The equation of state of the Hubbard model on a branched chain with four sites per cell

Spin-½ electrons move on an infinite one-dimensional lattice with sites A, B, C and D in each cell. Each cell's bonds, with the far end's cell offset in brackets, are of three types:
  α: A–B, A–D
  β: A–C
  γ: C–C(1)
Coordination numbers are 3 for A and C, and 1 for B and D.

  H = −Σ_bonds t T_ij + Σ_sites U d_i,

with T_ij = Σ_σ (c†_iσ c_jσ + h.c.), n_i = n_i↑ + n_i↓ and d_i = n_i↑ n_i↓. Here t = 1 and U = 8. Let e(n) be the ground-state energy per site at n electrons per site. What do bounds on it prove about the chemical potential, the charge gap at n = 1/2 and phase separation?

Bounds are rounded outwards (lower ones down, upper ones up), and the lines' intercepts down. Percentages come from the printed numbers.

Lower bounds come from Anderson's argument. In a symmetry-averaged state equivalent terms have equal means, so one cell of H − μ Σ n_i has the same mean as any cluster operator h with the same total coefficient for each type of term. That mean is at least the lowest level of h over all particle numbers. The equivalent sites are B ~ D. The coefficients are optimized on the sites A0 B0 C0 C1, and then on C0 A1 B1 C1 D1 A2 C2 C3, there with T_ij and S_i·S_j allowed on further pairs (S_i the spin at i), in 9 s a point. Sites are named by position, so B1 is site B of cell 1. Upper bounds are from matrix-product states of bond dimension up to 56. The gap between the two is given relative to the energy that the upper bound gains over uncorrelated sites, filled at random so as to minimize just the on-site terms.

At n = 1/2, with sites numbered from 1 as listed, the coefficients on four sites, at μ = −0.08, round to
  h = −2 T_12 − T_13 − T_34 + 8 d_1 + 16 d_2 + 6.32 d_3 + 1.68 d_4 + 0.08 n_1 + 0.16 n_2 + 0.22 n_3 − 0.14 n_4.
With 0, 1, 2, … electrons the lowest levels are about 0.00, −2.17, −3.265, −3.263, −2.38, 0.17, 6.72, 16.01, 32.64. The proved minimum gives e ≥ [−3.2650 − 0.08 × 2]/4 ≥ −0.8563.

The table's other lower bounds, including all those on 8 sites, come from separate certificates that are not shown. Unless stated otherwise, what follows uses the better lower bound in each row. Each certificate holds at every density, as a line of slope μ below e(n).
n | lower bound, 4 sites | lower bound, 8 sites | upper bound | uncorrelated sites | gap | the better bound's line
1/8 | −0.3203 | −0.2984 | −0.2838 | 0 | 5.1% | −0.0408 − 2.061n
1/4 | −0.5549 | −0.5110 | −0.4896 | 0 | 4.4% | −0.183 − 1.312n
3/8 | −0.7446 | −0.6437 | −0.6220 | 0 | 3.5% | −0.3542 − 0.772n
1/2 | −0.8563 | −0.7062 | −0.6934 | 0 | 1.8% | −0.5317 − 0.349n
5/8 | −0.8494 | −0.7306 | −0.7013 | 0 | 4.2% | −0.8013 + 0.113n
3/4 | −0.8199 | −0.6585 | −0.6228 | 0 | 5.7% | −1.3568 + 0.931n
7/8 | −0.7052 | −0.5287 | −0.4962 | 0 | 6.5% | −1.5262 + 1.14n
1 | −0.5472 | −0.3192 | −0.3050 | 0 | 4.7% | −4.3172 + 3.998n
5/4 | 1.1801 | 1.3416 | 1.3772 | 2.0000 | 5.7% | −7.4947 + 7.069n
Exactly, e(0) = 0 and e(2) = 8.

Since e is convex, its slopes on either side of n lie between those of any chords to a lower and a higher density. The best chords give:
  n = 1/8: μ ≥ (−0.2984 − 0)/0.125 ≥ −2.39 and μ ≤ (−0.4896 + 0.2984)/0.125 ≤ −1.52
  n = 1/4: μ ≥ (−0.5110 + 0.2838)/0.125 ≥ −1.82 and μ ≤ (−0.6220 + 0.5110)/0.125 ≤ −0.88
  n = 3/8: μ ≥ (−0.6437 + 0.4896)/0.125 ≥ −1.24 and μ ≤ (−0.6934 + 0.6437)/0.125 ≤ −0.39
  n = 1/2: μ ≥ (−0.7062 + 0.6220)/0.125 ≥ −0.68 and μ ≤ (−0.7013 + 0.7062)/0.125 ≤ 0.04
  n = 5/8: μ ≥ (−0.7306 + 0.6934)/0.125 ≥ −0.30 and μ ≤ (−0.6228 + 0.7306)/0.125 ≤ 0.87
  n = 3/4: μ ≥ (−0.6585 + 0.7013)/0.125 ≥ 0.34 and μ ≤ (−0.4962 + 0.6585)/0.125 ≤ 1.30
  n = 7/8: μ ≥ (−0.5287 + 0.6228)/0.125 ≥ 0.75 and μ ≤ (−0.3050 + 0.5287)/0.125 ≤ 1.79
  n = 1: μ ≥ (−0.3192 + 0.4962)/0.125 ≥ 1.41 and μ ≤ (1.3772 + 0.3192)/0.25 ≤ 6.79
  n = 5/4: μ ≥ (1.3416 + 0.3050)/0.25 ≥ 6.58 and μ ≤ (8 − 1.3416)/0.75 ≤ 8.88
The charge gap at n = 1/2, the jump of the slope, is at most 0.04 + 0.68 = 0.72. Chords cannot show that it is positive.

If two densities coexist, e is linear between them. That rules out these pairs, and any that enclose them:
  0 and 1/4: mixed with weights 1/2 and 1/2, they have energy at least −0.2555, but e(1/8) ≤ −0.2838;
  1/8 and 3/8: mixed with weights 1/2 and 1/2, they have energy at least −0.4711, but e(1/4) ≤ −0.4896;
  1/4 and 1/2: mixed with weights 1/2 and 1/2, they have energy at least −0.6086, but e(3/8) ≤ −0.6220;
  3/8 and 5/8: mixed with weights 1/2 and 1/2, they have energy at least −0.6872, but e(1/2) ≤ −0.6934;
  1/2 and 3/4: mixed with weights 1/2 and 1/2, they have energy at least −0.6824, but e(5/8) ≤ −0.7013;
  3/4 and 1: mixed with weights 1/2 and 1/2, they have energy at least −0.4889, but e(7/8) ≤ −0.4962;
  7/8 and 5/4: mixed with weights 2/3 and 1/3, they have energy at least 0.0947, but e(1) ≤ −0.3050;
  1 and 2: mixed with weights 3/4 and 1/4, they have energy at least 1.7606, but e(5/4) ≤ 1.3772.

At a given μ the density minimizes e − μn. A line a + sn and a trial value Φ of e − μn then require a + (s − μ)n ≤ Φ.
  At μ = 0 the state with n = 5/8 reaches −0.7013, so n ≥ (−0.7013 + 0.5317)/(−0.349) ≥ 0.48 and n ≤ (−0.7013 + 1.3568)/0.931 ≤ 0.71.
  At μ = 1.5 the state with n = 7/8 reaches −1.8087, so n ≥ (−1.8087 + 1.3568)/(0.931 − 1.5) ≥ 0.79 and n ≤ (−1.8087 + 4.3172)/(3.998 − 1.5) ≤ 1.01.
  At μ = 3.5 the state with n = 1 reaches −3.8050, so n ≥ (−3.8050 + 1.5262)/(1.14 − 3.5) ≥ 0.96 and n ≤ (−3.8050 + 4.3172)/(3.998 − 3.5) ≤ 1.03.
  At μ = 5 the state with n = 1 reaches −5.3050, so n ≥ (−5.3050 + 4.3172)/(3.998 − 5) ≥ 0.98 and n ≤ (−5.3050 + 7.4947)/(7.069 − 5) ≤ 1.06.